A local energy with a node for a well between two plateaus

(a) A particle on the line has H = −d²/dx² + V with V = 12 tanh⁴x − (1/4) tanh²x − (1/2) tanh x (ħ²/2m = 1). E₀ < E₁ < … are its levels. Bound the excited level E₁.
(b) As in (a), with V = 36 tanh⁴x − (1/4) tanh²x − (1/2) tanh x.
(c) As in (a), with V = 60 tanh⁴x − (1/4) tanh²x − (1/2) tanh x.

Bounds are rounded outwards (lower ones down, upper ones up). Gaps and percentages come from the rounded numbers as printed.

(a) Put t = tanh x ∈ (−1, 1), so that t′ = 1 − t² and V = 12t⁴ − t²/4 − t/2, which tends to 49/4 on the left and 45/4 on the right.

Let ξ = P exp(−∫W dx) have one node. States that vanish at ξ's node form a subspace of codimension one, on which Barta's argument works on each side, so E₁ ≥ inf U with U = Hξ/ξ = V + W′ − W² + (2WP′ − P″)/P. W is chosen to cancel the pole, and primes mean d/dx.

Take P = t and W = 0. Then
  2WP′ − P″ = 2t − 2t³ = (2 − 2t²)t
  V + W′ − W² = 12t⁴ − t²/4 − t/2
  U = 12t⁴ − 9t²/4 − t/2 + 2
  U − 5/3 = 12t⁴ − 9t²/4 − t/2 + 1/3 = 12(t² − 1/8)² + (3/4)(t − 1/3)² + 1/16 ≥ 0
so E₁ ≥ 5/3 > 1.666.

Take P = t − 1/15 and W = 5t/3 − 8/45. Then
  2WP′ − P″ = −16t³/3 + 16t²/45 + 16t/3 − 16/45 = (16/3 − 16t²/3)(t − 1/15)
  V + W′ − W² = 12t⁴ − 169t²/36 + 5t/54 + 3311/2025
  U = 12t⁴ − 361t²/36 + 5t/54 + 14111/2025
  U − 19/4 = 12t⁴ − 361t²/36 + 5t/54 + 17969/8100 = 12(t² − 5/12)² + (t + 1)(13/108 − t/36) + 119/8100 ≥ 0
so E₁ ≥ 19/4 = 4.75.

Upper bound. The eigenvalues of H on any two-dimensional subspace, its Ritz values, lie above E₀ and E₁ in turn. Take φ = sech²x and the orthogonal χ = tφ. Matrix elements are taken as (g, Hh) = ∫(g′h′ + Vgh). Averaging over the normalized φ², (n + 4)⟨tⁿ⁺¹⟩ = n⟨tⁿ⁻¹⟩, so ⟨t⟩ = 0, ⟨t²⟩ = 1/5, ⟨t³⟩ = 0, ⟨t⁴⟩ = 3/35, ⟨t⁵⟩ = 0 and ⟨t⁶⟩ = 1/21. Then
  (φ, Hφ) = ⟨12t⁴ + 15t²/4 − t/2⟩ = 36/35 + 3/4 = 249/140
  (φ, Hχ) = ⟨12t⁵ + 23t³/4 − t²/2 − 2t⟩ = −1/10
  (χ, Hχ) = ⟨12t⁶ + 35t⁴/4 − t³/2 − 6t² + 1⟩ = 4/7 + 3/4 − 6/5 + 1 = 157/140
  ‖χ‖² = ⟨t²⟩ = 1/5
The Ritz values solve (E − 249/140)(E − 157/28) = 1/20, so E₀ ≤ 517/140 − √((67/35)² + 1/20) < 1.766 and E₁ ≤ 517/140 + √((67/35)² + 1/20) < 5.621.

So 4.750 ≤ E₁ ≤ 5.621, a gap of 23% of the spacing E₁ − E₀ (3.85). Numerically (uncertified) E₁ ≈ 5.5677. On the same scale the lower bounds 1.666 and 4.750 miss it by 101% and 21%, and the upper by 1.4%.

(b) Put t = tanh x ∈ (−1, 1), so that t′ = 1 − t² and V = 36t⁴ − t²/4 − t/2, which tends to 145/4 on the left and 141/4 on the right.

Take P = t and W = 10t/3. Then
  2WP′ − P″ = 26t/3 − 26t³/3 = (26/3 − 26t²/3)t
  V + W′ − W² = 36t⁴ − 529t²/36 − t/2 + 10/3
  U = 36t⁴ − 841t²/36 − t/2 + 12
  U − 63/8 = 36t⁴ − 841t²/36 − t/2 + 33/8 = 36(t² − 1/3)² + (1/2)(t − 1/2)² + 5t²/36 ≥ 0
so E₁ ≥ 63/8 > 7.87.

Upper bound. Take φ = sech⁴x and the orthogonal χ = tφ. Averaging over the normalized φ², (n + 8)⟨tⁿ⁺¹⟩ = n⟨tⁿ⁻¹⟩, so ⟨t⟩ = 0, ⟨t²⟩ = 1/9, ⟨t³⟩ = 0, ⟨t⁴⟩ = 1/33, ⟨t⁵⟩ = 0 and ⟨t⁶⟩ = 5/429. Then
  (φ, Hφ) = ⟨36t⁴ + 63t²/4 − t/2⟩ = 12/11 + 7/4 = 125/44
  (φ, Hχ) = ⟨36t⁵ + 79t³/4 − t²/2 − 4t⟩ = −1/18
  (χ, Hχ) = ⟨36t⁶ + 99t⁴/4 − t³/2 − 10t² + 1⟩ = 60/143 + 3/4 − 10/9 + 1 = 5449/5148
  ‖χ‖² = ⟨t²⟩ = 1/9
The Ritz values solve (E − 125/44)(E − 5449/572) = 1/36, so E₀ ≤ 3537/572 − √((478/143)² + 1/36) < 2.84 and E₁ ≤ 3537/572 + √((478/143)² + 1/36) < 9.54.

So 7.87 ≤ E₁ ≤ 9.54, a gap of 25% of the spacing E₁ − E₀ (6.62). Numerically (uncertified) E₁ ≈ 9.414. On the same scale the lower bound misses it by 23%, and the upper by 1.9%.

(c) Put t = tanh x ∈ (−1, 1), so that t′ = 1 − t² and V = 60t⁴ − t²/4 − t/2, which tends to 241/4 on the left and 237/4 on the right.

Take P = t and W = 9t/2. Then
  2WP′ − P″ = 11t − 11t³ = (11 − 11t²)t
  V + W′ − W² = 60t⁴ − 25t² − t/2 + 9/2
  U = 60t⁴ − 36t² − t/2 + 31/2
  U − 49/5 = 60t⁴ − 36t² − t/2 + 57/10 = (t − 11/20)²[60(t + 11/20)² + 31/2030] + (289/1015)(t − 577/680)² ≥ 0
so E₁ ≥ 49/5 = 9.8.

Upper bound. Take φ = sech⁵x and the orthogonal χ = tφ. Averaging over the normalized φ², (n + 10)⟨tⁿ⁺¹⟩ = n⟨tⁿ⁻¹⟩, so ⟨t⟩ = 0, ⟨t²⟩ = 1/11, ⟨t³⟩ = 0, ⟨t⁴⟩ = 3/143, ⟨t⁵⟩ = 0 and ⟨t⁶⟩ = 1/143. Then
  (φ, Hφ) = ⟨60t⁴ + 99t²/4 − t/2⟩ = 180/143 + 9/4 = 2007/572
  (φ, Hχ) = ⟨60t⁵ + 119t³/4 − t²/2 − 5t⟩ = −1/22
  (χ, Hχ) = ⟨60t⁶ + 143t⁴/4 − t³/2 − 12t² + 1⟩ = 60/143 + 3/4 − 12/11 + 1 = 617/572
  ‖χ‖² = ⟨t²⟩ = 1/11
The Ritz values solve (E − 2007/572)(E − 617/52) = 1/44, so E₀ ≤ 4397/572 − √((1195/286)² + 1/44) < 3.51 and E₁ ≤ 4397/572 + √((1195/286)² + 1/44) < 11.87.

So 9.80 ≤ E₁ ≤ 11.87, a gap of 25% of the spacing E₁ − E₀ (8.30). Numerically (uncertified) E₁ ≈ 11.742. On the same scale the lower bound misses it by 23%, and the upper by 1.5%.